Is the CCSD density matrix that of any state? The H₆²⁺ zigzag at 1.6 Å, (4e, 6o)

The 6 protons lie in order along a strip of equilateral triangles with the side 1.6 Å. H is the Coulomb Hamiltonian of 4 electrons in the 6 natural orbitals of a ¹Ag CASSCF/6-31G solution. This finite model is defined by its integrals in double precision, and its lower bounds say nothing about the continuum.

Orbitals (C2h labels; main atomic weights):
1 (ag): σ; H3/H4 1s 56%, H2/H5 1s 32%
2 (bu): σ; H1/H6 1s 43%, H2/H5 1s 38%
3 (bu): σ*; H3/H4 1s 50%, H2/H5 1s 47%
4 (ag): σ*; H3/H4 1s 42%, H1/H6 1s 32%
5 (ag): σ*; H1/H6 1s 55%, H2/H5 1s 43%
6 (bu): σ*; H1/H6 1s 54%, H3/H4 1s 31%

The determinant Φ with occupations |220000⟩ lies at −2.0235 hartree. E is H's lowest singlet eigenvalue, in millihartree (mEh) from there, and −E will be called the correlation energy. Which positivity conditions do the CCSD moments break, and does that take the CCSD energy below E?

Energy bounds are rounded outwards (lower ones down, upper ones up), and the Hartree–Fock, MP2, CCSD and CCSD(T) energies towards E. The bounds' gaps, and the percentages that follow, come from the printed numbers.

⟨H⟩ is linear in the one- and two-electron density matrices (the moments), so its minimum under conditions that every state obeys is a lower bound, here certified in interval arithmetic. The minimizing moments are called the optimum. With annihilators a, occupations n = a†a and their total N, ⟨B†B⟩ ≥ 0 for any linear combination B of monomials aa (D), a†a† (Q) or a†a (G). For aaa (T1) or a†aa (T2), the three-electron terms cancel in ⟨B†B + BB†⟩ ≥ 0. The moments are spin-invariant, and obey the sum rules ⟨X(N − 4)⟩ = ⟨XS_z⟩ = 0 for X = 1 or a†a.

Full CI (57 ¹Ag functions) gives a state Ψ with the leading weights |220000⟩ 0.872, |111100⟩ 0.020, |200200⟩ 0.020, |111010⟩ 0.017, |022000⟩ 0.017, |202000⟩ 0.012. Ψ proves E ≤ −97.536 and is numerically exact, so a lower bound's gap to that is its own slack. MP2, CCSD (iterated from the CISD amplitudes) and CCSD(T) are floating-point values for the same H, on the restricted Hartree–Fock solution that Φ relaxes to. Its HOMO–LUMO gap is 0.41 hartree. In mEh from Φ, it lies at −0.210, MP2 at −63.106, CCSD at −96.761 and CCSD(T) at −97.396.

The CCSD moments are symmetrized matrix elements between its left (Λ) and right states. They obey the sum rules and give its energy, but since the two states differ, squares need not be positive. Like the optima, they are uncertified. In this selection, n with no arrow counts both spins, and S is an orbital's spin.
rounded mean of | Ψ | CCSD | DQG+T1+T2 | DQG
n₁ | 1.892 | 1.894 | 1.891 | 1.883
n₂ | 1.844 | 1.845 | 1.842 | 1.821
n₃ | 0.104 | 0.103 | 0.105 | 0.116
n₄ | 0.081 | 0.080 | 0.082 | 0.091
n₅ | 0.054 | 0.053 | 0.055 | 0.058
n₆ | 0.025 | 0.024 | 0.025 | 0.031
a†₄↑a†₄↓a₂↓a₂↑ | −0.137 | −0.137 | −0.137 | −0.152
a†₃↑a†₃↓a₁↓a₁↑ | −0.129 | −0.129 | −0.130 | −0.143
a†₃↑a†₃↓a₂↓a₂↑ | −0.107 | −0.108 | −0.107 | −0.098
S₁·S₂ | −0.034 | −0.036 | −0.034 | −0.021
S₃·S₄ | −0.015 | −0.016 | −0.015 | −0.006

An eigenvalue is the least value of a condition's mean square over B with coefficients of norm 1. For the CCSD moments:
condition | eigenvalue | its operator B
D | −0.00032 | 0.64 a₅↓a₅↑ + 0.54 a₄↓a₄↑ + 0.37 a₆↓a₆↑ − 0.23 a₅↓a₄↑ + 0.23 a₅↑a₄↓ + …
Q | above −10⁻⁵ | –
G | −0.00035 | 0.53 a†₁↑a₄↑ + 0.53 a†₁↓a₄↓ − 0.37 a†₁↑a₅↑ − 0.37 a†₁↓a₅↓ + 0.26 a†₂↑a₃↑ + …
T1 | −0.00017 | 0.82 a₆↑a₁↓a₁↑ + 0.43 a₃↑a₁↓a₁↑ + 0.22 a₄↓a₂↑a₁↑ − 0.21 a₄↑a₂↑a₁↓ − 0.19 a₆↑a₂↓a₂↑ + …
T2 | −0.00066 | 0.37 n₅↓a₂↑ + 0.37 n₄↓a₂↑ + 0.35 n₅↑a₂↑ + 0.35 n₄↑a₂↑ + 0.24 n₆↑a₂↑ + …

CCSD violates D, for example on orbitals 2 [σ] and 3, 4 [σ*]. Take B₁ = a₂↓a₂↑, B₂ = a₃↓a₃↑ and B₃ = a₄↓a₄↑.
rounded mean of | Ψ | CCSD
B₁†B₁ = n₂↑n₂↓ | 0.89664 | 0.89669
B₂†B₂ = n₃↑n₃↓ | 0.03158 | 0.03073
B₃†B₃ = n₄↑n₄↓ | 0.02557 | 0.02456
B₁†B₂ = a†₂↑a†₂↓a₃↓a₃↑ | −0.10716 | −0.10813
B₁†B₃ = a†₂↑a†₂↓a₄↓a₄↑ | −0.13681 | −0.13717
B₂†B₃ = a†₃↑a†₃↓a₄↓a₄↑ | 0.02406 | 0.02471
For B = B₁ − 5B₂ + 10B₃, the last column gives ⟨B†B⟩ = 0.89669 + 25×0.03073 + 100×0.02456 + 10×0.10813 − 20×0.13717 − 100×0.02471 = −0.01216, against 0.17254 in Ψ.

CCSD violates T1, for example on orbitals 1, 2 [σ] and 3, 4, 5 [σ*]. Take B₁ = a₅↑a₄↑a₃↑, B₂ = a₅↑a₂↑a₁↑ and B₃ = a₄↑a₂↑a₁↑ (braces are anticommutators).
rounded mean of | Ψ | CCSD
{B₁†, B₁} = n₃↑n₄↑n₅↑ + (1−n₃↑)(1−n₄↑)(1−n₅↑) = 1 − n₃↑ − n₄↑ − n₅↑ + n₃↑n₄↑ + n₃↑n₅↑ + n₄↑n₅↑ | 0.883724 | 0.882053
{B₂†, B₂} = n₁↑n₂↑n₅↑ + (1−n₁↑)(1−n₂↑)(1−n₅↑) | 0.002787 | 0.000639
{B₃†, B₃} = n₁↑n₂↑n₄↑ + (1−n₁↑)(1−n₂↑)(1−n₄↑) | 0.002008 | 0.000398
{B₁†, B₂} = [n₅↑ + (1−n₅↑)]a†₃↑a†₄↑a₂↑a₁↑ = a†₃↑a†₄↑a₂↑a₁↑ | −0.003326 | −0.000193
{B₁†, B₃} = −[n₄↑ + (1−n₄↑)]a†₃↑a†₅↑a₂↑a₁↑ = −a†₃↑a†₅↑a₂↑a₁↑ | −0.017743 | −0.015525
{B₂†, B₃} = [n₁↑n₂↑ − (1−n₁↑)(1−n₂↑)]a†₅↑a₄↑ = −(1 − n₁↑ − n₂↑)a†₅↑a₄↑ | 0.000041 | −0.000287
For B = B₁ + 23B₂ + 52B₃, the last column gives ⟨B†B + BB†⟩ = 0.882053 + 529×0.000639 + 2704×0.000398 − 46×0.000193 − 104×0.015525 − 2392×0.000287 = −0.013706, against 5.887483 in Ψ.

The lower bounds L are:
conditions | L | gap over −E | seconds
DQ | −173.018 | 77% | 0.03
DQG | −104.207 | 6.8% | 0.04
DQG+T1 | −101.710 | 4.3% | 0.07
DQG+T1+T2 | −97.752 | 0.22% | 0.4
Each comes with an identity ⟨H⟩ − L = a sum of squares, which holds for any moments that obey the sum rules. Split by condition, the certificates found give, in mEh:
certificate | moments | D | Q | G | T1 | T2 | rounding | ⟨H⟩ − L
DQ | Ψ | 60.234 | 15.247 | – | – | – | 0.001 | 75.482
DQ | CCSD | 61.212 | 15.045 | – | – | – | 0.000 | 76.257
DQG | Ψ | 2.107 | 0.557 | 4.006 | – | – | 0.001 | 6.671
DQG | CCSD | 2.296 | 0.573 | 4.577 | – | – | 0.000 | 7.446
DQG+T1 | Ψ | 1.644 | 0.000 | 1.583 | 0.946 | – | 0.001 | 4.174
DQG+T1 | CCSD | 1.879 | 0.000 | 2.060 | 1.010 | – | 0.000 | 4.949
DQG+T1+T2 | Ψ | 0.016 | 0.000 | 0.000 | 0.000 | 0.199 | 0.001 | 0.216
DQG+T1+T2 | CCSD | 0.160 | 0.000 | 0.000 | 0.000 | 0.831 | 0.000 | 0.991

CCSD is at least 0.775 mEh above E (about 0.79% of −E), although no state has its moments. CCSD(T) is at least 0.140 mEh above E (about 0.14% of −E). MP2 is at least 34.430 mEh above E (about 35% of −E).